A Delsarte–Yudin test of an eigenspace embedding of the point graph of a generalized hexagon of order (2, 1) as a ground state of 1/r⁴ on S⁷

N = 21 classical particles lie on the unit sphere in ℝ⁸, and r is the chord between two. The energy E sums 1/r⁴ over all 210 pairs, and E₀ is its minimum. The candidate is the vertices of the point graph of a generalized hexagon of order (2, 1), which is distance-regular with intersection array {4, 2, 2; 1, 1, 2}, projected on the eigenspace −2 of its adjacency matrix and normalized.

Bounds are rounded outwards (lower ones down, upper ones up). Unlike other decimals, differences from a bound (also as percentages) use its printed value.

A vertex has 4, 8, 8 others at graph distances 1, 2, 3. The eigenvalue equation for the inner products t_i at distance i reads 4t₁ = −2, 1 + t₁ + 2t₂ = −2t₁, t₁ + t₂ + 2t₃ = −2t₂, so they are −1/2, 1/4, −1/8. Their squares sum to 21/8 over all vertices, which confirms the dimension 21/(21/8) = 8.

With t = x·y = 1 − r²/2, a pair has f(t) = 1/(2 − 2t)². The zonal polynomials of S⁷ are P₁ = t, P₂ = (8t² − 1)/7, P₃ = (10t³ − 3t)/7, P₄ = (40t⁴ − 20t² + 1)/21, P₅ = (56t⁵ − 40t³ + 5t)/21, … Decimals are calculated from unrounded values, and then rounded.
t | partners n | f | P₂ | P₃ | P₄ | P₅
−1/2 | 4 | 1/9 | 1/7 | 1/28 | −1/14 | 1/28
−1/8 | 8 | 16/81 | −1/8 | 13/256 | 17/512 | −107/4096
1/4 | 8 | 4/9 | −1/14 | −19/224 | −1/224 | 29/896
So E/N = ½ Σ n f = 226/81. The candidate's structure factors S_k = 1 + Σ n P_k are S₁ = 0, S₂ = 0, S₃ = 195/224, S₄ = 423/448, S₅ = 4275/3584, so it's a 2-design. Any configuration's S_k are sums of squares, and for h = Σ c_k P_k,
2E/N = 21c₀ − h(1) + Σ n (f − h) + Σ_(k≥1) c_k S_k.
A bound needs h ≤ f and c₁, c₂, … ≥ 0.

Interpolating f at its own −1/2, −1/2, −1/8, −1/8, 1/4, 1/4 gives Newton coefficients 1/9, 4/27, 160/729, 1792/6561, 10240/19683, 53248/59049, and h = 39043/98415 + (277916/295245) P₁ + (75446/59049) P₂ + (120608/98415) P₃ + (73472/98415) P₄ + (6656/19683) P₅. It proves E₀/N ≥ 1.702, and misses the candidate by (c₃S₃ + c₄S₄ + c₅S₅)/2 ≈ 1.09.

In an ideal 3-design, the 20 partners would have Σt = −1, Σt² = 13/8, Σt³ = −1. Gauss quadrature puts them at the roots of 96t² + 56t − 5, that is at −0.662, 0.0787, with weights 3.47, 16.53. Let h touch f nearby. The divided differences of f at −2/3, −2/3, 1/10, 1/10 are
order 0: 9/100, 9/100, 25/81, 25/81
order 1: 27/250, 77/270, 500/729
order 2: 52/225, 127/243
order 3: 154/405
Newton's products expand as
t + 2/3 = 2/3 + P₁
(t + 2/3)² = 41/72 + (4/3) P₁ + (7/8) P₂
(t + 2/3)²(t − 1/10) = 79/720 + (11/18) P₁ + (259/240) P₂ + (7/10) P₃
So h = 244453/729000 + (118193/182250) P₁ + (29771/48600) P₂ + (539/2025) P₃. The slack f − h = (1/405)(t + 2/3)²(t − 1/10)²(199 − 154t)/(1 − t)² is nonnegative on [−1, 1). Hence E₀/N ≥ (21c₀ − h(1))/2 = (21 × 244453/729000 − 5029/2700)/2, and
2.589 ≤ E₀/N ≤ 2.791.

These bounds differ by 0.202, which is 9.1% of the 2.21 saved over random positions. Of the slack, 3.0% comes from t = −1/2, 12.6% from t = −1/8, 26.6% from t = 1/4 and 57.8% from S₃. The candidate is not a ground state: numerical descent reaches a verified E/N ≤ 2.640, which is below the candidate's E/N by 0.150, or 74% of the gap. So 2.589 ≤ E₀/N ≤ 2.640.

Lower degrees give 2.26 (degree 1, contacts at −0.05) and 2.50 (degree 2, contacts at −1, 0.033).